Glauber dynamics of the Ising antiferromagnet in a field on the honeycomb lattice with a site on every edge

Every site of the honeycomb lattice with a site on every edge (each corner site has 3 neighbours; each edge site has 2 neighbours) has a spin + or −. A configuration's weight has a factor 1/2 per bond with equal spins and 3 per +. At rate 1 each site is redrawn given the rest. Bound the generator's least nonzero decay rate Δ, for all large periodic systems whose sides are multiples of 6 cells.

All bounds and ranges are rounded outwards (lower limits down, upper ones up). The percentage width comes from the printed bounds.

Dobrushin's bound. A one-site difference between two coupled copies heals at rate 1. It spreads to a neighbour no faster than its influence, the total variation by which it changes that neighbour's law. So Δ ≥ 1 − Σ influence. Throughout, outside neighbours are treated as independent, even if shared or adjacent, which only adds cases. A site's law, as one neighbour (the partner) changes, with one row for each value of its odds:
other neighbours | odds +:− without the partner | P(+) if the partner is +, − | influence
corner site:
++ | 3:4 | 3/11, 3/5 | 18/55
+− | 3:1 | 3/5, 6/7 | 9/35
−− | 12:1 | 6/7, 24/25 | 18/175
edge site:
+ | 3:2 | 3/7, 3/4 | 9/28
− | 6:1 | 3/4, 12/13 | 9/52
Here weighting corner and edge sites 6:5 multiplies each term by the neighbour's weight over the site's, and 1 − max((5/2)·9/28, (12/5)·18/55) gives Δ ≥ 11/56.

Pairs. Minus the generator is a sum H of projectors hₓ = 1 − (conditional average over site x), which commute unless adjacent, so H² ≥ H + Σ{h,h′} over bonds. Also {h,h′} ≥ −c(th + h′/t) for any t > 0, with c the two sites' maximal correlation given the rest. The largest distinct values:
their odds without each other | joint weights | c²
3:4, 3:2 | [[9,12], [24,8]] | 216²/(21·32·33·20) = 81/770
3:4, 6:1 | [[9,3], [24,2]] | 54²/(12·26·33·5) = 81/1430
3:1, 3:2 | [[9,12], [6,2]] | 54²/(21·8·15·14) = 81/980
3:1, 6:1 | [[18,6], [12,1]] | 54²/(24·13·30·7) = 81/1820
12:1, 3:2 | [[18,24], [3,1]] | 54²/(42·4·21·25) = 81/2450
12:1, 6:1 | [[72,24], [12,1]] | 216²/(96·13·84·25) = 81/4550
So c ≤ 0.3244. Then weighting corner and edge sites 11:9 multiplies each term by the neighbour's weight over the site's, and 1 − max((27/11)·0.3244, (22/9)·0.3244) gives Δ ≥ 0.203.

The coefficient of h may depend on the other sites, which h leaves alone. An exact check shows {h,h′} + ah + a′h′ ≥ 0 with these a, listed by the site's odds without its partner, for partner +, −:
corner site: 3:4 → 0.23, 0.3; 3:1 → 0.19, 0.31; 12:1 → 0.08, 0.23
edge site: 3:2 → 0.34, 0.48; 6:1 → 0.2, 0.34
Over its bonds, a site's a add up to 3·0.23 = 0.69 amid +++ (corner); 0.3 + 2·0.19 = 0.68 amid ++− (corner); 2·0.31 + 0.08 = 0.7 amid +−− (corner); 3·0.23 = 0.69 amid −−− (corner); 2·0.34 = 0.68 amid ++ (edge); 0.48 + 0.2 = 0.68 amid +− (edge); 2·0.34 = 0.68 amid −− (edge). The largest possible sum is 0.7, so Δ ≥ 0.3.

Clusters. A semidefinite program shares the products in H² among the bonds and the connected sets of k sites, so that each set's Σb{h,h′} + Σah is ≥ 0 for every boundary. Then Δ ≥ 1 − Σa, summed over the sets that contain a site.
k | shapes | boundary cases | Δ ≥ (each a constant) | Δ ≥ (each a depends on the neighbours) | unknowns in the latter | seconds
2 | 1 | 6 | 0.205 | 0.325 | 10 | 0.01
3 | 2 | 18 | 0.327 | 0.344 | 33 | 0.04
4 | 2 | 22 | 0.330 | 0.349 | 48 | 0.09
5 | 3 | 37 | 0.347 | 0.354 | 80 | 0.9
Without the positive products of non-neighbours, k = 5 gives 0.337.

Upper bound. Δ ≤ ⟨H²⟩/⟨H⟩ for any test function. Take Σεₓuₓ, with u = 1, −1 on +, − and ε alternating in sign, of size 4:3 on corner and edge sites. With dₓ = hₓuₓ, the ratio is 1 + 2Σ_bonds Re(ε*ε′)⟨dd′⟩/Σ_sites |ε|²⟨d²⟩. Each average lies between its extremes over all boundary conditions of a surrounding patch:
patch | ⟨d²⟩ corner | ⟨d²⟩ edge | ⟨dd′⟩ | Δ ≤
5 sites (0.01 s) | 0.677 to 0.813 | 0.612 to 0.87 | 0.161 to 0.247 | 0.532
10 sites (0.01 s) | 0.72 to 0.784 | 0.686 to 0.77 | 0.175 to 0.206 | 0.451
14 sites (0.03 s) | 0.748 to 0.775 | 0.703 to 0.756 | 0.184 to 0.203 | 0.414
20 sites (0.5 s) | 0.751 to 0.767 | 0.712 to 0.734 | 0.188 to 0.197 | 0.390
Per cell, the last is 1 + (−144·0.188)/(32·0.767 + 27·0.734). So 0.354 ≤ Δ ≤ 0.390, a width of 9.2% of the upper bound.